Order of two Bloch levels at K in a hexagonal lattice with space group P6₃/mmc

A particle in the infinite continuum has H = −∇² + V, with

V = 0.1 C₁ − 0.1 C₂ + 0.05 C₃
C₁ = cos x + cos y + cos(x − y)
C₂ = [sin x − sin y − sin(x − y)] sin z
C₃ = cos(2x − y) + cos(x − 2y) + cos(x + y)

The coordinates are the phases bᵢ·r of the cell's reciprocal basis, so ∇² = ∂x² + ∂x∂y + ∂y² + 1.5∂z², with energies in units of ħ²b₁²/2m. Reciprocal vectors G = (h, j, l) have integer entries, and |G|² = h² + hj + j² + 1.5l².

At Bloch vectors ±k, with k = (1/3, 1/3, 0), sector A is even under (x, y, z) → (−x, −x + y, z + π) and (−y, x − y, −z + π), and odd under (−x + y, y, z). Sector B is even under (x, y, −z + π), and odd under (−x, −x + y, z + π) and (−x, −y, z + π). Bound their lowest levels, E_A and E_B, and Δ = E_B − E_A.

Bounds are rounded outwards (lower ones down, upper ones up), and each term in a sum's upper bound is rounded up. Percentages, and bounds on Δ for this V, come from the printed numbers.

Term by term V ≥ −(0.1×3 + 0.1×3 + 0.05×3) = −0.75, and subdividing the cell proves V ≥ v = −0.263.

Sector A has symmetrized waves of kinetic energy 1/3, 4/3, 7/3, …, of which six are needed.

function | kinetic energy t | mean square
f₁ = sin(2x/3 − y/3) − sin(x/3 − 2y/3) − sin(x/3 + y/3) | 1/3 | 3/2
f₂ = sin(4x/3 − 2y/3) − sin(2x/3 − 4y/3) − sin(2x/3 + 2y/3) | 4/3 | 3/2
f₃ = sin(5x/3 − 4y/3) + sin(5x/3 − y/3) − sin(4x/3 − 5y/3) − sin(4x/3 + y/3) − sin(x/3 − 5y/3) − sin(x/3 + 4y/3) | 7/3 | 3
f₄ = [cos(5x/3 − 4y/3) − cos(5x/3 − y/3) − cos(4x/3 − 5y/3) + cos(4x/3 + y/3) + cos(x/3 − 5y/3) − cos(x/3 + 4y/3)] sin z | 23/6 | 3/2
f₅ = sin(7x/3 − 5y/3) + sin(7x/3 − 2y/3) − sin(5x/3 − 7y/3) − sin(5x/3 + 2y/3) − sin(2x/3 − 7y/3) − sin(2x/3 + 5y/3) | 13/3 | 3
f₆ = sin(8x/3 − 4y/3) − sin(4x/3 − 8y/3) − sin(4x/3 + 4y/3) | 16/3 | 3/2

C₁f₁ = f₁ − f₂ + (1/2) f₃
C₂f₁ = (1/2) f₄
C₃f₁ = −(1/2) f₂ + (1/2) f₃ − (1/2) f₅ + (1/2) f₆
Vf₁ = 0.1 f₁ − 0.125 f₂ + 0.075 f₃ − 0.05 f₄ − 0.025 f₅ + 0.025 f₆

So f₁ has energy θ = 1/3 + 0.1 = 13/30, and squared couplings (after normalization) w₂ = 0.125² = 0.015625, w₃ = 0.075²×2 = 0.01125, w₄ = 0.05² = 0.0025, w₅ = 0.025²×2 = 0.00125 and w₆ = 0.025² = 0.000625. Orthogonal to f₁, H ≥ t + v ≥ 4/3 − 0.263 = 3211/3000. By the Schur complement, any E below 3211/3000 with Σ w/(t + v − E) ≤ θ − E is a lower bound. At E = 0.401 the sum is 0.015625/(251/375) + 0.01125/(626/375) + 0.0025/(2377/750) + 0.00125/(1376/375) + 0.000625/(1751/375) ≤ 0.0234 + 0.0068 + 0.0008 + 0.0004 + 0.0002 = 0.0316, and θ − E = 97/3000, so E_A ≥ 0.401. Temple's inequality, with variance Σw = 0.03125 and the second level at least 3211/3000, gives 13/30 − 0.03125/0.637 ≥ 0.384. V averages 0 in f₂, so f₁ + u f₂ has energy (13/30 − 0.25 u + (4/3) u²)/(1 + u²), and u = 0.14 gives E_A ≤ 0.417.

Sector B starts at t = 1/3, 4/3, 11/6, …, of which 14 are needed.

function | t | mean square
g₁ = sin(2x/3 − y/3) + sin(x/3 + y/3) | 1/3 | 1
g₂ = sin(4x/3 − 2y/3) + sin(2x/3 + 2y/3) | 4/3 | 1
g₃ = cos(2x/3 − y/3) sin z + cos(x/3 + y/3) sin z | 11/6 | 1/2
g₄ = cos(x/3 − 2y/3) sin z | 11/6 | 1/4
g₅ = sin(5x/3 − y/3) + sin(4x/3 + y/3) | 7/3 | 1
g₆ = sin(5x/3 − 4y/3) + sin(x/3 + 4y/3) | 7/3 | 1
g₇ = sin(4x/3 − 5y/3) − sin(x/3 − 5y/3) | 7/3 | 1
g₈ = cos(4x/3 − 2y/3) sin z + cos(2x/3 + 2y/3) sin z | 17/6 | 1/2
g₉ = cos(2x/3 − 4y/3) sin z | 17/6 | 1/4
g₁₀ = cos(5x/3 − y/3) sin z + cos(4x/3 + y/3) sin z | 23/6 | 1/2
g₁₁ = cos(5x/3 − 4y/3) sin z + cos(x/3 + 4y/3) sin z | 23/6 | 1/2
g₁₂ = sin(7x/3 − 2y/3) + sin(5x/3 + 2y/3) | 13/3 | 1
g₁₃ = sin(5x/3 − 7y/3) − sin(2x/3 − 7y/3) | 13/3 | 1
g₁₄ = sin(8x/3 − 4y/3) + sin(4x/3 + 4y/3) | 16/3 | 1

C₁g₁ = −(1/2) g₁ + (1/2) g₂ + (1/2) g₅ + (1/2) g₆
C₂g₁ = (1/2) g₃ − g₄ + (1/2) g₈ − g₉ − (1/2) g₁₀ + (1/2) g₁₁
C₃g₁ = −(1/2) g₂ − (1/2) g₆ + (1/2) g₇ + (1/2) g₁₂ + (1/2) g₁₃ + (1/2) g₁₄
Vg₁ = −0.05 g₁ + 0.025 g₂ − 0.05 g₃ + 0.1 g₄ + 0.05 g₅ + 0.025 g₆ + 0.025 g₇ − 0.05 g₈ + 0.1 g₉ + 0.05 g₁₀ − 0.05 g₁₁ + 0.025 g₁₂ + 0.025 g₁₃ + 0.025 g₁₄

Here θ = 1/3 − 0.05 = 17/60, and w₂ = 0.025² = 0.000625, w₃ = 0.05²/2 = 0.00125, w₄ = 0.1²/4 = 0.0025, w₅ = 0.05² = 0.0025, w₆ = 0.025² = 0.000625, w₇ = 0.025² = 0.000625, w₈ = 0.05²/2 = 0.00125, w₉ = 0.1²/4 = 0.0025, w₁₀ = 0.05²/2 = 0.00125, w₁₁ = 0.05²/2 = 0.00125, w₁₂ = 0.025² = 0.000625, w₁₃ = 0.025² = 0.000625 and w₁₄ = 0.025² = 0.000625. E must stay below 4/3 − 0.263 = 3211/3000. At E = 0.2746 the sum is 0.000625/(1492/1875) + 0.00375/(4859/3750) + 0.00375/(3367/1875) + 0.00375/(8609/3750) + 0.0025/(12359/3750) + 0.00125/(7117/1875) + 0.000625/(8992/1875) ≤ 0.00079 + 0.00290 + 0.00209 + 0.00164 + 0.00076 + 0.00033 + 0.00014 = 0.00865, and θ − E = 131/15000, so E_B ≥ 0.2746. Temple's inequality, with variance Σw = 0.01625, gives 17/60 − 0.01625/0.787 ≥ 0.2626. V averages 0 in g₄, so g₁ + u g₄ has energy (17/60 + 0.05 u + (11/24) u²)/(1 + 0.25 u²), and u = −0.064 gives E_B ≤ 0.2818.

So far −0.1424 ≤ Δ ≤ −0.1192, which already puts B lower. Now let P project on a sector's n functions of least kinetic energy, listed above or not. Ritz's upper bound ignores the rest. Schur's lower bound keeps the couplings to them, but lowers V to −0.263 among them. Aronszajn's lowers W = V + 0.263 ≥ 0 to WP(PWP)⁻¹PW, and also bounds the second level, which Temple's inequality needs.

sector | n | Ritz (upper) | Schur | Aronszajn | Temple | (upper − best lower)/splitting | time
A | 1 | 0.434 | 0.401 | 0.404 | 0.388 | 22% | 4 ms
A | 3 | 0.4121 | 0.4107 | 0.4107 | 0.4073 | 1.0% | 5 ms
A | 7 | 0.410889 | 0.410874 | 0.410874 | 0.410795 | 0.011% | 5 ms
A | 16 | 0.41087541 | 0.41087526 | 0.41087526 | 0.41087374 | 0.00011% | 5 ms
B | 1 | 0.2834 | 0.2747 | 0.2750 | 0.2627 | 6.2% | 5 ms
B | 4 | 0.2802 | 0.2753 | 0.2754 | 0.2689 | 3.6% | 5 ms
B | 9 | 0.2770 | 0.2757 | 0.2757 | 0.2728 | 0.96% | 5 ms
B | 23 | 0.2758321 | 0.2758295 | 0.2758295 | 0.2758137 | 0.0019% | 7 ms

Hence −0.13504591 ≤ Δ ≤ −0.13504316, and B is lower. Among all the levels at this k (uncertified), E_A is band 3 and E_B is shared by bands 1 and 2.

First-order perturbation theory gives Δ = −0.15. Second order gives 13/30 − 0.015625/1 − 0.01125/2 − 0.0025/3.5 − 0.00125/4 − 0.000625/5 ≈ 0.410932 for A, which is provably too high, by about 0.042% of |Δ|. For B it gives 17/60 − 0.000625/1 − 0.00375/1.5 − 0.00375/2 − 0.00375/2.5 − 0.0025/3.5 − 0.00125/4 − 0.000625/5 ≈ 0.275682, which is provably too low, by about 0.11% of |Δ|.

With λV in place of V, the two unrounded second-order sums predict Δ ≈ −0.15 λ + 0.01475 λ².

λ | predicted | certified Δ
−1 | 0.165 | [0.164, 0.165]
0.25 | −0.0366 | [−0.0366, −0.0365]
0.5 | −0.0713 | [−0.0713, −0.0712]
1 | −0.135 | [−0.136, −0.135]
2 | −0.241 | [−0.242, −0.241]
4 | −0.364 | [−0.387, −0.386]